Ising model on the square lattice, with J₁, J₂, J₃, J₅, J₆ and J₇

The infinite square lattice consists of the integer points (x, y), with metric R² = x² + y². Each site has a spin σ = ±1, and H = Σ J σᵢσⱼ, counting each pair once, with couplings labelled by symmetry class.

class | R² | example | pairs per site
1 | 1 | (0,0) to (1,0) | 2
2 | 2 | (0,0) to (1,1) | 2
3 | 4 | (0,0) to (2,0) | 2
5 | 8 | (0,0) to (2,2) | 2
6 | 9 | (0,0) to (3,0) | 2
7 | 10 | (0,0) to (3,1) | 4

Bound the ground-state energy per site, E₀, for (J₁, J₂, J₃, J₅, J₆, J₇) = (20, −15, 6, 9, −7, 8), (−3, −1, 1, −1, 1, 1), (4, −1, −1, 1, 1, 1) and (8, 6, 4, 3, 3, −2).

With spatial averages C = ⟨σᵢσⱼ⟩, the energy per site is E = 2J₁C₁ + 2J₂C₂ + 2J₃C₃ + 2J₅C₅ + 2J₆C₆ + 4J₇C₇. An inequality that holds in every state of a small cluster can be averaged over all the cluster's symmetry images. That makes it a linear constraint on these moments in any configuration, periodic or not. Below, a, b, c, … are the values on a cluster's sites, in order, and brackets give the classes of their pairs. Each step adds a constraint that the last optimum violates, and minimizes E again. The steps were picked from a wider search, with the final certificate known.

For (20, −15, 6, 9, −7, 8), E = 40C₁ − 30C₂ + 12C₃ + 18C₅ − 14C₆ + 32C₇. Term by term, E ≥ −146 at the moments (C₁, C₂, C₃, C₅, C₆, C₇) = (−1, 1, −1, −1, 1, −1).
On the triangle a (0,0), b (3,1), c (1,3) [bc in class 5; ab, ac in 7], ⟨(a+b+c)²⟩ = 3 + 2C₅ + 4C₇ ≥ 1, as the sum is odd, so L₁ = 1 + C₅ + 2C₇ ≥ 0. It was −2 at the last optimum; now linear programming gives E ≥ −114 at (−1, 1, −1, −1, 1, 0).
On the right triangle a (0,0), b (2,0), c (1,1) [ac, bc in 2; ab in 3], (a+b−c)² ≥ 1 gives L₂ = 1 − 2C₂ + C₃ ≥ 0. It was −2; now E ≥ −90 at (−1, 1, 1, −1, 1, 0).
On (0,0), (1,0), (3,0) [ab in 1; bc in 3; ac in 6], (a+b−c)² ≥ 1 gives L₃ = 1 + C₁ − C₃ − C₆ ≥ 0. It was −2; now E ≥ −84 at (−1, 0, −1, −1, 1, 0).
On (0,0), (1,0), (2,0) [ab, bc in 1; ac in 3], (a+b+c)² ≥ 1 gives L₄ = 1 + 2C₁ + C₃ ≥ 0. It was −2; now E ≥ −62 at (−1, 1, 1, −1, −1, 0).
On (0,0), (1,1), (2,2) [ab, bc in 2; ac in 5], (a−b+c)² ≥ 1 gives L₅ = 1 − 2C₂ + C₅ ≥ 0. It was −2; now E ≥ −58 at (−1, 1, 1, 1, −1, −1).
The certificate is E + 58 = 16L₁ + 13L₂ + 14L₃ + 13L₄ + 2L₅, in which no term is negative. From above, a search of periodic cells suggests σ = −1 only where x − y ≡ 0, 1, 3, 6 mod 8 (8-site cell). Per cell 12 of 16, 4 of 16, 8 of 16, 8 of 16, 4 of 16 and 24 of 32 pairs are antiparallel, and the moments are (−1/2, 1/2, 0, 0, 1/2, −1/2), so E₀ = −58.
Relative to the ordering energy (a uniformly random configuration’s energy minus this one’s), 58, the gap went 152%, 97%, 55%, 45%, 6.9%, 0, and dropping one constraint reopens it to 40% (L₁), 30% (L₂), 48% (L₃), 45% (L₄) or 6.9% (L₅). The simpler choice of σ = −1 only where 3x + 2y ≡ 0, 1, 2 mod 6 (6-site cell) has moments (−2/3, 1/3, 1/3, −1/3, 0, −1/3), so the certificate's nonzero term is L₂ = 2/3, and it lies 13·(2/3) = 26/3 above the lower bound.

For (−3, −1, 1, −1, 1, 1), E = −6C₁ − 2C₂ + 2C₃ − 2C₅ + 2C₆ + 4C₇. With L₁ to L₅, E ≥ −16 at (1, 0, −1, 1, −1, −1).
On the sites of L₄, (a−b+c)² ≥ 1 gives L₆ = 1 − 2C₁ + C₃ ≥ 0. It was −2; now E ≥ −14 at (1, 1, 1, 1, −1, −1).
On (1,0), (0,1), (3,2) [ab in 2; ac in 5; bc in 7], (b+c−a)² ≥ 1 gives L₇ = 1 − C₂ − C₅ + C₇ ≥ 0. It was −2; now E ≥ −10 at (1, −1, 1, 1, −1, −1).
On the sites of L₃, (a−b+c)² ≥ 1 gives L₈ = 1 − C₁ − C₃ + C₆ ≥ 0. It was −2; now E ≥ −26/3 at (1/3, −1, −1/3, 1, −1, −1).
On (0,0), (3,1), (0,2) [ac in 3; ab, bc in 7], (a+b+c)² ≥ 1 gives L₉ = 1 + C₃ + 2C₇ ≥ 0. It was −4/3; now E ≥ −22/3 at (1/3, 1/3, −1/3, 1/3, −1, −1/3).
The certificate is E + 22/3 = (7/3)L₆ + 2L₇ + (4/3)L₈ + L₉ + (2/3)(1 + C₆). Take σ = −1 only where x − y ≡ 0, 1, 2 mod 6 (6-site cell). Per cell 4 of 12, 4 of 12, 8 of 12, 4 of 12, 12 of 12 and 16 of 24 pairs are antiparallel, which matches the optimum, so E₀ = −22/3.
Relative to the ordering energy, 22/3, the gap went 118%, 91%, 36%, 18%, 0, and dropping one constraint reopens it to 64% (L₆), 36% (L₇), 36% (L₈) or 18% (L₉). For general couplings the multipliers are J₅ − J₂ on L₂, (J₂ + 2J₃ − 2J₁ − 2J₅ − 2J₇)/3 on L₆, −2J₅ on L₇, (4J₅ + 4J₇ − 2J₁ − 2J₂ − 4J₃)/3 on L₈, J₅ + 2J₇ on L₉ and (2J₁ + 2J₂ + 4J₃ − 4J₅ + 6J₆ − 4J₇)/3 on (1 + C₆). Varying J₃ alone, the proof holds for 1/2 ≤ J₃ ≤ 2. Below 1/2 the structure is beaten by σ = −1 only where x − y ≡ 0, 1, 2, 3 mod 8 (8-site cell), with moments (1/2, 1/2, 0, 0, −1/2, −1/2).

For (4, −1, −1, 1, 1, 1), E = 8C₁ − 2C₂ − 2C₃ + 2C₅ + 2C₆ + 4C₇. With L₁ to L₉, E ≥ −15 at (−1, 1/2, 1, 0, −1, −1/2).
On (1,0), (3,0), (0,1) [ac in 2; ab in 3; bc in 7], (b+c−a)² ≥ 1 gives L₁₀ = 1 − C₂ − C₃ + C₇ ≥ 0. It was −1; now E ≥ −14 at (−1, 0, 1, −1, −1, 0).
On (0,0), (3,0), (0,1) [ac in 1; ab in 6; bc in 7], (a+b+c)² ≥ 1 gives L₁₁ = 1 + C₁ + C₆ + C₇ ≥ 0. It was −1; now E ≥ −10 at (−1, 0, 1, −1, −1, 1).
On (0,0), (1,0), (0,1) [ab, ac in 1; bc in 2], (a+b+c)² ≥ 1 gives L₁₂ = 1 + 2C₁ + C₂ ≥ 0. It was −1; now E ≥ −9 at (−1/2, 0, 1, −1, −1/2, 0).
On (0,0), (2,0), (0,2) [ab, ac in 3; bc in 5], (b+c−a)² ≥ 1 gives L₁₃ = 1 − 2C₃ + C₅ ≥ 0. It was −2; now E ≥ −26/3 at (−2/3, 1/3, 1/3, −1/3, 0, −1/3).
The certificate is E + 26/3 = (1/6)L₁ + (5/3)L₃ + (4/3)L₄ + L₅ + (11/3)L₁₁ + (5/6)L₁₃. Take σ = −1 only where 3x + 2y ≡ 0, 1, 2 mod 6 (6-site cell). Per cell 10 of 12, 4 of 12, 4 of 12, 8 of 12, 6 of 12 and 16 of 24 pairs are antiparallel, which matches the optimum, so E₀ = −26/3.
Relative to the ordering energy, 26/3, the gap went 73%, 62%, 15%, 3.8%, 0, and dropping one constraint reopens it to 1.5% (L₁), 1.5% (L₅), 23% (L₁₁) or 3.8% (L₁₃). Dropping just L₃ or L₄ costs nothing. For general couplings the multipliers are (2J₂ + 2J₃ + 4J₅ + 8J₇ − J₁ − 3J₆)/6 on L₁, (J₁ − 2J₂ − 2J₃ − 4J₅ − 3J₆ + 4J₇)/3 on L₃, (2J₁ + 2J₂ + 2J₃ + 4J₅ − 4J₇)/3 on L₄, −J₂ on L₅, (J₁ − 2J₂ − 2J₃ − 4J₅ + 3J₆ + 4J₇)/3 on L₁₁ and (J₁ + 4J₂ − 2J₃ + 8J₅ + 3J₆ − 8J₇)/6 on L₁₃. Varying J₇ alone, the proof holds for 7/8 ≤ J₇ ≤ 13/8. Below 7/8 the structure is beaten by σ = −1 only where x + y ≡ 0 mod 2 (2-site √2×√2 cell), with moments (−1, 1, 1, 1, −1, 1).

For (8, 6, 4, 3, 3, −2), E = 16C₁ + 12C₂ + 8C₃ + 6C₅ + 6C₆ − 8C₇. With L₁ to L₁₃, E ≥ −40 at (0, −1, −1, −1, −1, 1).
On the sites of L₁, (b+c−a)² ≥ 1 gives L₁₄ = 1 + C₅ − 2C₇ ≥ 0. It was −2; now E ≥ −32 at (0, −1, −1, −1, −1, 0).
On the sites of L₃, (a+b+c)² ≥ 1 gives L₁₅ = 1 + C₁ + C₃ + C₆ ≥ 0. It was −1; now E ≥ −26 at (0, −1, −1, −1, 0, 0).
On the sites of L₅, (a+b+c)² ≥ 1 gives L₁₆ = 1 + 2C₂ + C₅ ≥ 0. It was −2; now E ≥ −22 at (0, −1, −1, 1, 0, 1).
On the sites of L₉, (a−b+c)² ≥ 1 gives L₁₇ = 1 + C₃ − 2C₇ ≥ 0. It was −2; now E ≥ −56/3 at (−1/3, −1/3, −1/3, −1/3, −1/3, 1/3).
On the centred square a (0,−1), b (−1,0), c (0,0), d (1,0), e (0,1) [ac, bc, cd, ce in 1; ab, ad, be, de in 2; ae, bd in 3], ⟨(a+b+c+d+e)²⟩ = 5 + 8C₁ + 8C₂ + 4C₃ ≥ 1, so L₁₈ = 1 + 2C₁ + 2C₂ + C₃ ≥ 0. It was −2/3; now E ≥ −52/3 at (−1/3, −1/3, 1/3, −1/3, −1, 1/3).
The certificate is E + 52/3 = (8/3)L₁₁ + (16/3)L₁₄ + (8/3)L₁₅ + (2/3)L₁₆ + (16/3)L₁₈ + (2/3)(1 + C₆). Take σ = −1 only where 3x + y ≡ 0, 1, 2 mod 6 (6-site cell). Per cell 8 of 12, 8 of 12, 4 of 12, 8 of 12, 12 of 12 and 8 of 24 pairs are antiparallel, which matches the optimum, so E₀ = −52/3.
Relative to the ordering energy, 52/3, the gap went 131%, 85%, 50%, 27%, 7.7%, 0, and dropping one constraint reopens it to 21% (L₁₄), 15% (L₁₅), 3.8% (L₁₆) or 7.7% (L₁₈). Dropping just L₁₁ costs nothing. As C₂ = −1/3 − (1/3)L₁₁ − (1/6)L₁₄ − (1/3)L₁₅ + (1/6)L₁₆ + (1/3)L₁₈ + (2/3)(1 + C₆), any configuration within ε of E₀ has −1/3 − (1/8)ε ≤ C₂ ≤ −1/3 + ε.

The searches whose results were kept took 0.9 s.